The second electron miniband of an InGaAs-based superlattice with eight layers in 29 nm

At zero in-plane momentum, an electron's envelope u(z) has H = −(d/dz) p (d/dz) + V, with p = (38.1/m) meV nm² for a relative mass m. These model layers repeat without end:

layer | material | d (nm) | V (meV) | m
1 | In0.52Al0.48As | 1.5 | 520 | 0.075
2 | In0.53Ga0.47As | 8 | 0 | 0.043
3 | InP | 2.5 | 240 | 0.08
4 | In0.52Al0.48As | 1.5 | 520 | 0.075
5 | In0.53Ga0.47As | 5 | 0 | 0.043
6 | In0.52Al0.48As | 1 | 520 | 0.075
7 | In0.53Ga0.47As | 7 | 0 | 0.043
8 | InP | 2.5 | 240 | 0.08

Enclose miniband 2 for all Bloch vectors, in meV.

All bounds are rounded outwards (lower ones down, upper ones up). Widths, gaps and percentages come from the printed bounds.

A free (Neumann) cut lets u jump, so it can only lower the levels. A hard (Dirichlet) one forces u = 0, and can only raise them. Neither leaves any dependence on the Bloch vector. Cutting all eight interfaces leaves boxes with levels V + p(jπ/d)², from j = 0 if free and j = 1 if hard. Here p ≈ 508.0, 886.0, 476.3, 508.0, 886.0, 508.0, 886.0, 476.3 and pπ²/d² ≈ 2228, 136.6, 752.1, 2228, 349.8, 5014, 178.5, 752.1. Rounded outwards, the free levels start 0, 0, 0 and the hard ones 137, 179, 350.

Cutting through the middles of layers 1, 4 and 6 leaves three wells.

between layers | lowest free levels ≥ | lowest hard levels ≤
1 and 4 | 50.71, 210.76 | 65.31, 265.78
4 and 6 | 78.54 | 185.67
6 and 1 | 53.62, 238.81 | 83.05, 334.43

Sorted, these put miniband 2 in [53.62, 83.05] and miniband 3 above 78.54, which doesn't separate them.

Each level is certified by a count. A layer's solution with end values u and w gives ⟨H − E⟩ = a(u² + w²) − 2buw, where q = √(|E − V|/p), a = pq cot qd and b = pq/sin qd (hyperbolic if E < V). Adding these forms gives an exact Schur complement, a cyclic matrix in which neighbouring interfaces couple by −b (the last by +b if u is antiperiodic). So the levels below E number Σ ⌊qd/π⌋, over layers with E > V, plus that matrix's negative pivots (Wittrick–Williams).

By Floquet theory the bottom of miniband 2 is the second antiperiodic level. At E = 62.41, with p and q unrounded in the later columns:

layer | E − V | q | qd | a | b
1 | −457.59 | 0.9491 | 1.424 | 541.511 | 246.533
2 | 62.41 | 0.2654 | 2.123 | −144.951 | 276.241
3 | −177.59 | 0.6106 | 1.527 | 319.639 | 132.634
4 | −457.59 | 0.9491 | 1.424 | 541.511 | 246.533
5 | 62.41 | 0.2654 | 1.327 | 58.495 | 242.322
6 | −457.59 | 0.9491 | 0.949 | 652.091 | 439.053
7 | 62.41 | 0.2654 | 1.858 | −69.404 | 245.184
8 | −177.59 | 0.6106 | 1.527 | 319.639 | 132.634

From the interface before layer 1, the diagonal is 861.150, 396.560, 174.688, 861.150, 600.006, 710.586, 582.687, 250.235 and the corner entry 132.634. These rounded entries have pivots 861, 326, −59.4, 1157, 547, 603, 263, 0.16, of the same signs as the exact ones, so the count is 0 + 1 = 1 and the bottom is above 62.41.

The top of miniband 2 is the second periodic level. At E = 63.31:

layer | E − V | q | qd | a | b
1 | −456.69 | 0.9482 | 1.422 | 541.155 | 246.678
2 | 63.31 | 0.2673 | 2.138 | −151.025 | 280.899
3 | −176.69 | 0.6091 | 1.523 | 319.062 | 132.862
4 | −456.69 | 0.9482 | 1.422 | 541.155 | 246.678
5 | 63.31 | 0.2673 | 1.337 | 56.523 | 243.496
6 | −456.69 | 0.9482 | 0.948 | 651.823 | 439.175
7 | 63.31 | 0.2673 | 1.871 | −73.354 | 247.944
8 | −176.69 | 0.6091 | 1.523 | 319.062 | 132.862

From the interface before layer 1, the diagonal is 860.217, 390.130, 168.037, 860.217, 597.678, 708.346, 578.469, 245.708 and the corner entry −132.862. These rounded entries have pivots 860, 319, −79.0, 1084, 542, 599, 256, −0.094, of the same signs as the exact ones, so the count is 0 + 2 = 2 and the top is below 63.31.

Bisecting on the same count gives the levels for each choice of cut:

cut at | bottom ≥ | top ≤ | excess over the last row's width | time
every interface | 0 | 179 | 2.0×10⁴% | –
every barrier | 53.62 | 83.05 | 3214% | 0.4 s
middle of layer 1 only | 61.93 | 65.02 | 248% | 0.1 s on average
middle of layer 2 only | 61.1 | 125.0 | 7096% | –
middle of layer 3 only | 62.37 | 66.29 | 341% | –
middle of layer 4 only | 61.29 | 63.87 | 191% | –
middle of layer 5 only | 59.10 | 68.41 | 948% | –
middle of layer 6 only | 58.4 | 82.6 | 2625% | –
middle of layer 7 only | 61.6 | 114.6 | 5868% | –
middle of layer 8 only | 57.7 | 69.6 | 1240% | –
no cut | 62.418 | 63.306 | – | 0.1 s

The free cut in layer 6 loses about 4.0 at the bottom. Adding γu² just after it and subtracting γu² just before it changes nothing in the uncut crystal, but makes the bound 59.939 at γ = 82, 62.387 at γ = 160 and 57.711 at γ = 330 meV nm. These γ are chosen from the uncut crystal's edge state, as about half, once and twice its p(du/dz)/u ≈ 163 there.

With no cut, the bottom is also at most 62.419 and the top at least 63.305, so the width lies in [0.886, 0.888]. Miniband 1 ends in [57.711, 57.712], so the gap below lies in [4.706, 4.708]. Miniband 3 starts in [125.139, 125.140], so the gap above lies in [61.833, 61.835].